A Schur complement for Rydberg atoms with blockade on a star with five arms

The bonds ⟨ij⟩ are 1–2, 1–3, 1–4, 1–5, 1–6. Each atom is 0 or 1 (excited, at energy δ), and bonded atoms are never both excited. Each allowed flip has amplitude −g. Enclose the lowest eigenvalue E₀ for
  (a) g = 1; δ = 4
  (b) g = 1; δ = −2 on site 1 and 0 elsewhere
  (c) g = 2; δ = −3

Bounds, including intermediate ones, are rounded outwards (lower ones down, upper ones up). Percentages come from the rounded numbers as printed.

(a) No off-diagonal element is positive, so by Perron–Frobenius some ground state is nonnegative and has every symmetry. Up to the site permutations (2 3 4 5 6) and (2 3), the amplitudes (with their weights) are ψ₁ on 000000 (1), ψ₂ on 100000 (1), ψ₃ on 010000 (5), ψ₄ on 011000 (10), ψ₅ on 011100 (10), ψ₆ on 011110 (5), ψ₇ on 011111 (1). The weight w counts the configurations that share an amplitude. H is symmetric for the squared norm Σ wψ², and ⟨H⟩ = Σ wψ(Hψ)/Σ wψ². On the amplitudes, H acts as
  (Hψ)₁ = −ψ₂ − 5ψ₃
  (Hψ)₂ = −ψ₁ + 4ψ₂
  (Hψ)₃ = −ψ₁ + 4ψ₃ − 4ψ₄
  (Hψ)₄ = −2ψ₃ + 8ψ₄ − 3ψ₅
  (Hψ)₅ = −3ψ₄ + 12ψ₅ − 2ψ₆
  (Hψ)₆ = −4ψ₅ + 16ψ₆ − ψ₇
  (Hψ)₇ = −5ψ₆ + 20ψ₇

Single out ψ₁, which has the lowest diagonal entry. Call its index a, and write Hₐₖ for the coefficient of ψₖ in (Hψ)ₐ. The block Q of the other amplitudes has no positive off-diagonal element. So for any positive vector u, it exceeds the diagonal matrix of the ratios dₖ = (Qu)ₖ/uₖ by a sum of squares. Eliminating those amplitudes then proves H ≥ E, if E is below every dₖ and Σₖ HₐₖHₖₐ/(dₖ − E) ≤ Hₐₐ − E. With u = (1, …, 1) the ratios are 4, 0, 3, 7, 11, 15, and E = −2.33 passes:
  1/(4 + 2.33) + 5/(0 + 2.33) ≤ 2.3040 ≤ 2.33.

With u = (3, 3, 1, 1, 1, 1) the ratios are 4, 8/3, −1, 7, 11, 15, and E = −1.42 passes:
  1/(4 + 1.42) + 5/(8/3 + 1.42) ≤ 1.4080 ≤ 1.42.

For an upper bound, ψ = (22, 4, 5, 1, 0, 0, 0) has Hψ = (−29, −6, −6, −2, −3, 0, 0) and ⟨H⟩ = (−638 − 24 − 150 − 20)/(484 + 16 + 125 + 10) = −832/635 ≤ −1.3102. Second-order perturbation theory, Hₐₐ − Σₖ HₐₖHₖₐ/(Hₖₖ − Hₐₐ), gives −1/4 − 5/4 = −1.5, provably too low.

Hence −1.42 ≤ E₀ ≤ −1.3102, a gap of 8.4% of the trial energy's depth below the best unsymmetrized configuration (at 0). Numerically (uncertified) E₀ ≈ −1.3249, so the lower bound has 87% of the slack.

(b) Now
  (Hψ)₁ = −ψ₂ − 5ψ₃
  (Hψ)₂ = −ψ₁ − 2ψ₂
  (Hψ)₃ = −ψ₁ − 4ψ₄
  (Hψ)₄ = −2ψ₃ − 3ψ₅
  (Hψ)₅ = −3ψ₄ − 2ψ₆
  (Hψ)₆ = −4ψ₅ − ψ₇
  (Hψ)₇ = −5ψ₆

Single out ψ₂. With u = (1, …, 1) the ratios are −5, −5, −5, −5, −5, −5, and E = −5.31 passes:
  1/(−5 + 5.31) ≤ 3.2259 ≤ −2 + 5.31 = 3.31.

For an upper bound, ψ = (3, 1, 3, 3, 3, 3, 3) has Hψ = (−16, −5, −15, −15, −15, −15, −15) and ⟨H⟩ = (−48 − 5 − 225 − 450 − 450 − 225 − 45)/(9 + 1 + 45 + 90 + 90 + 45 + 9) = −1448/289 ≤ −5.0103. Second-order perturbation theory gives −2 − 1/2 = −2.5, provably too high.

Hence −5.31 ≤ E₀ ≤ −5.0103, a gap of 10% of the trial energy's depth below the best unsymmetrized configuration (at −2). Numerically E₀ ≈ −5.0112, so the lower bound has over 99% of the slack.

(c) Now
  (Hψ)₁ = −2ψ₂ − 10ψ₃
  (Hψ)₂ = −2ψ₁ − 3ψ₂
  (Hψ)₃ = −2ψ₁ − 3ψ₃ − 8ψ₄
  (Hψ)₄ = −4ψ₃ − 6ψ₄ − 6ψ₅
  (Hψ)₅ = −6ψ₄ − 9ψ₅ − 4ψ₆
  (Hψ)₆ = −8ψ₅ − 12ψ₆ − 2ψ₇
  (Hψ)₇ = −10ψ₆ − 15ψ₇

Single out ψ₇. With u = (1, …, 1) the ratios are −12, −5, −13, −16, −19, −20, and E = −22.71 passes:
  20/(−20 + 22.71) ≤ 7.3801 ≤ −15 + 22.71 = 7.71.

With u = (2, 1, 2, 2, 3, 5) the ratios are −11, −7, −13, −19, −59/3, −84/5, and E = −20.47 passes:
  20/(−84/5 + 20.47) ≤ 5.4496 ≤ −15 + 20.47 = 5.47.

For an upper bound, ψ = (0, 0, 1, 2, 4, 8, 16) has Hψ = (−10, 0, −19, −40, −80, −160, −320) and ⟨H⟩ = (−95 − 800 − 3200 − 6400 − 5120)/(5 + 40 + 160 + 320 + 256) ≤ −19.9935. Second-order perturbation theory gives −15 − 20/3 ≈ −21.667, provably too low.

Hence −20.47 ≤ E₀ ≤ −19.9935, a gap of 9.5% of the trial energy's depth below the best unsymmetrized configuration (at −15). Numerically E₀ ≈ −20.0001, so the lower bound has 99% of the slack.